Moment bounds for a ligand-bridged chain of ions of spin 1/2, 1 and 1/2

The cluster has six orbitals and eight electrons, with model parameters in eV:
- ions A and C: orbital d₁ at ε = 0; U = 3
- ligands L and M: orbital p at ε = −4; U = 4
- ion B: orbitals d₁ and d₂ at ε = −2; U = 3, J = 0.5
Each atom has Σ εᵢnᵢ + U Σ nᵢ↑nᵢ↓, plus Kanamori's (U − 5J/2)nᵢnⱼ − 2J Sᵢ·Sⱼ + J(c†ᵢ↑c†ᵢ↓cⱼ↓cⱼ↑ + h.c.) for each pair of its orbitals. The hopping −t Σσ (c†ᵢσ cⱼσ + h.c.) has t = 0.8 for A(d₁)–L(p), B(d₁)–L(p), B(d₁)–M(p) and C(d₁)–M(p).

E(S) is this finite model's lowest energy with total spin S, measured from −10.5 eV, the rounded minimum without hopping. Do high-degree operators on single atoms or bilinears between atoms give the better lower bound?

Bounds are rounded outwards (lower ones down, upper ones up). Gaps and percentages come from the printed numbers, and those marked ≤ are rounded up.

Writing n(s) for n electrons with spin s, the interacting atoms have these lowest energies at and near their fillings:
- A and C: 0(0) at 0; 1(1/2) at 0; 2(0) at 3
- L and M: 0(0) at 0; 1(1/2) at −4; 2(0) at −4
- B: 1(1/2) at −2; 2(0) at −1.5; 2(1) at −2.5; 3(1/2) at 0.5

Without hopping, a lowest state has 1(1/2) on A, 2(0) on L, 2(1) on B, 2(0) on M and 1(1/2) on C, at −4 − 2.5 − 4. With it, numerical eigenvectors give E(0) ≤ −0.8384, E(1) ≤ −0.8100 and E(2) ≤ −0.7420. For certified lower bounds we minimize ⟨H⟩ over symmetric moments that make ⟨X†Y⟩ positive semidefinite for X and Y in one list for the whole cluster, in a state annihilated by Σnᵢ − 8, by the total Sᶻ − S and S⁺, and by operators that lead to an impossible sector. The list always has 1, c, c† and the bilinears within each atom.

One route adds the bilinears between atoms, which gives the D, Q and G conditions. The other makes each interacting atom's density matrix positive, and adds the spin-½ parts of its cubic operators c†cc and quintic ones c†c†ccc, with adjoints, in which just one orbital, a hopping one, appears an odd number of times. For example, with B's orbitals numbered in order, the commutator of c₁↑ with that atom's energy is −2c₁↑ + 3n₁↓c₁↑ + 1.5n₂↑c₁↑ + 2n₂↓c₁↑ − 0.5S⁻₂c₁↓ + 0.5c†₁↓c₂↓c₂↑. Spin dressing adds Sᶻc↑ + S⁻c↓, with an ion's spin and another atom's hopping electron.

constraints | moments for each S | seconds | E(0) ≥ | E(1) ≥ | E(2) ≥ | gap/|E(0)|
atomic density matrices | 44, 81, 81 | 0.2 | −1.350 | −1.248 | −0.7421 | 61%
those + cubic | 72, 137, 137 | 0.4 | −0.9043 | −0.8847 | −0.7421 | 7.9%
those + cubic + quintic | 88, 169, 169 | 0.5 | −0.9042 | −0.8828 | −0.7421 | 7.8%
DQG | 135, 314, 314 | 0.8 | −0.8443 | −0.8101 | −0.7421 | 0.70%
DQG + atomic density matrices | 138, 319, 319 | 1.6 | −0.8442 | −0.8101 | −0.7421 | 0.69%
both routes | 166, 375, 375 | 1.8 | −0.8428 | −0.8101 | −0.7421 | 0.52%
both + spin dressing | 245, 549, 549 | 3.1 | −0.8408 | −0.8101 | −0.7421 | 0.29%

For the singlet, which hopping takes down to −0.838 eV, the atomic route leaves 11 times the gap that DQG does. The trial states put the triplet 28.4 meV above the singlet, and the table proves at least 28.3 meV. These are some uncertified optimal moments for S = 0, each rounded on its own, where a hop is Σσ (c†c + h.c.).

mean of | first row | with cubic | DQG | last row | trial state, symmetrized
electrons in A(d₁) | 1.000 | 1.079 | 1.069 | 1.068 | 1.067
electrons in L(p) | 1.805 | 1.855 | 1.876 | 1.877 | 1.879
electrons in B(d₁) | 1.000 | 1.132 | 1.109 | 1.109 | 1.109
electrons in B(d₂) | 1.389 | 1.000 | 1.000 | 1.000 | 1.000
spin squared on A | 0.750 | 0.683 | 0.691 | 0.693 | 0.693
spin squared on B | 1.513 | 1.803 | 1.835 | 1.836 | 1.839
hop A(d₁)–L(p) | 0.803 | 0.598 | 0.540 | 0.537 | 0.535
hop L(p)–B(d₁) | 0.771 | 0.551 | 0.497 | 0.495 | 0.491
spin product of A and B | −0.622 | −0.765 | −0.867 | −0.868 | −0.870

Scaling every hopping changes the comparison as follows, leaving out S = 2 (within 1 meV throughout).

S | factor | E(S) ≤ | with cubic | gap | DQG | gap
0 | 0.25 | −0.053283 | −0.05369 | 0.76% | −0.053319 | 0.068%
0 | 0.5 | −0.21252 | −0.2184 | 2.8% | −0.21305 | 0.25%
0 | 2 | −3.0904 | −3.488 | 13% | −3.1203 | 0.97%
0 | 4 | −10.1751 | −10.527 | 3.5% | −10.1958 | 0.20%
1 | 0.25 | −0.053107 | −0.05359 | 0.91% | −0.053109 | ≤0.01%
1 | 0.5 | −0.20993 | −0.2167 | 3.2% | −0.20994 | ≤0.01%
1 | 2 | −2.99987 | −3.264 | 8.8% | −2.99993 | ≤0.01%
1 | 4 | −9.23749 | −9.454 | 2.3% | −9.23755 | ≤0.01%